Rydberg blockade on a 12-site patch of the square lattice, at detuning Δ = 1

12 atoms sit on a square grid of spacing 1 (dots are empty):
  1  2  .
  .  3  .
  4  5  .
  6  7  8
  9 10 11
  . 12  .
A radius of 1.2 blockades 14 pairs: 1–2, 2–3, 3–5, 4–5, 4–6, 5–7, 6–7, 6–9, 7–8, 7–10, 8–11, 9–10, 10–11, 10–12. No such pair may be doubly excited. In units of half the Rabi frequency, H = −Σ σˣᵢ − Δk on the allowed configurations, where k counts excited atoms and Δ = 1. Bound the lowest energy E₀.

Bounds, including those on Hψ/ψ, ⟨k⟩ and the cliques' levels, are rounded outwards (lower ones down, upper ones up). Widths come from the printed bounds.

Keeping the blockade only inside the cliques {1,2}, {3,5}, {4,6}, {7}, {8,11}, {9}, {10,12} enlarges the space, which can only lower the energy. Each clique is then a superatom whose drive grows as √size, with lowest level −(1 + √(1 + 4×2))/2 = −2 and −(1 + √(1 + 4×1))/2 > −1.619, so E₀ ≥ −5×2 − 2×1.619 = −13.238.

Off-diagonal elements are ≤ 0, so E₀ ≥ min Hψ/ψ for any ψ > 0 (Barta). The N(k) configurations with k excitations leave at most F(k) atoms free to be excited. Take ψ = 1.11ᵏ. Then Hψ/ψ (last column) is lowest for an excited set that leaves the most free:
k | N | such a set | its free atoms | F | −k/1.11 − k − 1.11F ≥
0 | 1 | {} | {1…12} | 12 | −13.32
1 | 12 | {1} | {3…12} | 10 | −13.01
2 | 52 | {1,3} | {4,6…12} | 8 | −12.69
3 | 104 | {1,3,4} | {7…12} | 6 | −12.37
4 | 101 | {1,3,4,9} | {7,8,11,12} | 4 | −12.05
5 | 46 | {1,3,4,9,12} | {7,8,11} | 3 | −12.84
6 | 9 | {1,3,4,7,9,11} | {12} | 1 | −12.52
7 | 1 | {1,3,4,7,9,11,12} | {} | 0 | −13.31
So this ψ gives E₀ ≥ −13.32. From above, ψ = 1.5ᵏ weights the rows by N×2.25ᵏ ≈ 1, 27, 263, 1185, 2589, 2653, 1168, 292. The unrounded weights give ⟨k⟩ ≥ 4.497, so E₀ ≤ −(1 + 2/1.5)⟨k⟩ ≤ −10.49.

Now let ψ be any function of k. Barta gives E₀ ≥ −12.51 if every ratio r(k) = ψ(k+1)/ψ(k) has F(k)r(k) ≤ 12.51 − k − k/r(k−1). Rounding each down:
  r(0) = 12.51/12 → 1.042
  r(1) = (12.51 − 1 − 1/1.042)/10 → 1.055
  r(2) = (12.51 − 2 − 2/1.055)/8 → 1.076
  r(3) = (12.51 − 3 − 3/1.076)/6 → 1.12
  r(4) = (12.51 − 4 − 4/1.12)/4 → 1.234
  r(5) = (12.51 − 5 − 5/1.234)/3 → 1.152
  r(6) = (12.51 − 6 − 6/1.152)/1 → 1.301
and finally 12.51 − 7 − 7/1.301 ≈ 0.13 ≥ 0. This is a tridiagonal eigenproblem with squared off-diagonals (k+1)F(k) = 12, 20, 24, 24, 20, 18, 7. Rayleigh's upper bound replaces F(k) by its mean (k+1)N(k+1)/N(k), giving 12, 2²×52/12 ≈ 17.3, 3²×104/52 ≈ 18.0, 4²×101/104 ≈ 15.5, 5²×46/101 ≈ 11.4, 6²×9/46 ≈ 7.04, 7²×1/9 ≈ 5.44.

Or each excited atom brings its own factor:
atoms | neighbours | factor | true occupation ≈
1 | 1: {2} | 1.29 | 0.68
12 | 12: {10} | 1.29 | 0.72
2 | 2: {1,3} | 0.67 | 0.02
3 | 3: {2,5} | 1.29 | 0.67
4 | 4: {5,6} | 1.29 | 0.71
8 | 8: {7,11} | 0.67 | 0.02
9 | 9: {6,10} | 1.29 | 0.71
11 | 11: {8,10} | 1.29 | 0.68
5 | 5: {3,4,7} | 0.67 | 0.004
6 | 6: {4,7,9} | 0.67 | 0.003
7 | 7: {5,6,8,10} | 1.29 | 0.67
10 | 10: {7,9,11,12} | 0.67 | 0.001
Of the 326 configurations, none is worse than the first of these three:
  {2,5,6,8,10} excited, none free: −5 − 5/0.67 ≥ −12.463
  {1,3,4,7,9,11,12} excited, none free: −7 − 7/1.29 ≥ −12.427
  none excited, all free: −7×1.29 − 5×0.67 ≥ −12.380
So E₀ ≥ −12.463, against −13.32 with one factor.

Barta's and Rayleigh's bounds, each optimized separately, with parameters counted after symmetry and widths relative to the 4.4231 that driving provably gains below −7:
  ψ(k), from the two tridiagonal eigenvalues (7 parameters): [−12.5018, −10.6078], 43%
  a factor per excited atom (12 parameters): [−12.4168, −11.4167], 23%
  × a function of k (18 parameters): [−11.9014, −11.4180], 11%
  × a factor per free atom (28 parameters, 0.2 s): [−11.4748, −11.4229], 1.2%
  × pair factors at distance 2 in the blockade graph (40 parameters, 0.3 s): [−11.4543, −11.4229], 0.71%
  eigenvector (all 326 configurations): [−11.4232, −11.4231]

Eigenvectors also give E₀ ≥ −10.2522 at Δ = 0.75 and −12.6921 at 1.25. By concavity in Δ, the ground state's ⟨k⟩ lies between 4(11.4231 − 10.2522) = 4.6836 and 4(12.6921 − 11.4231) = 5.076.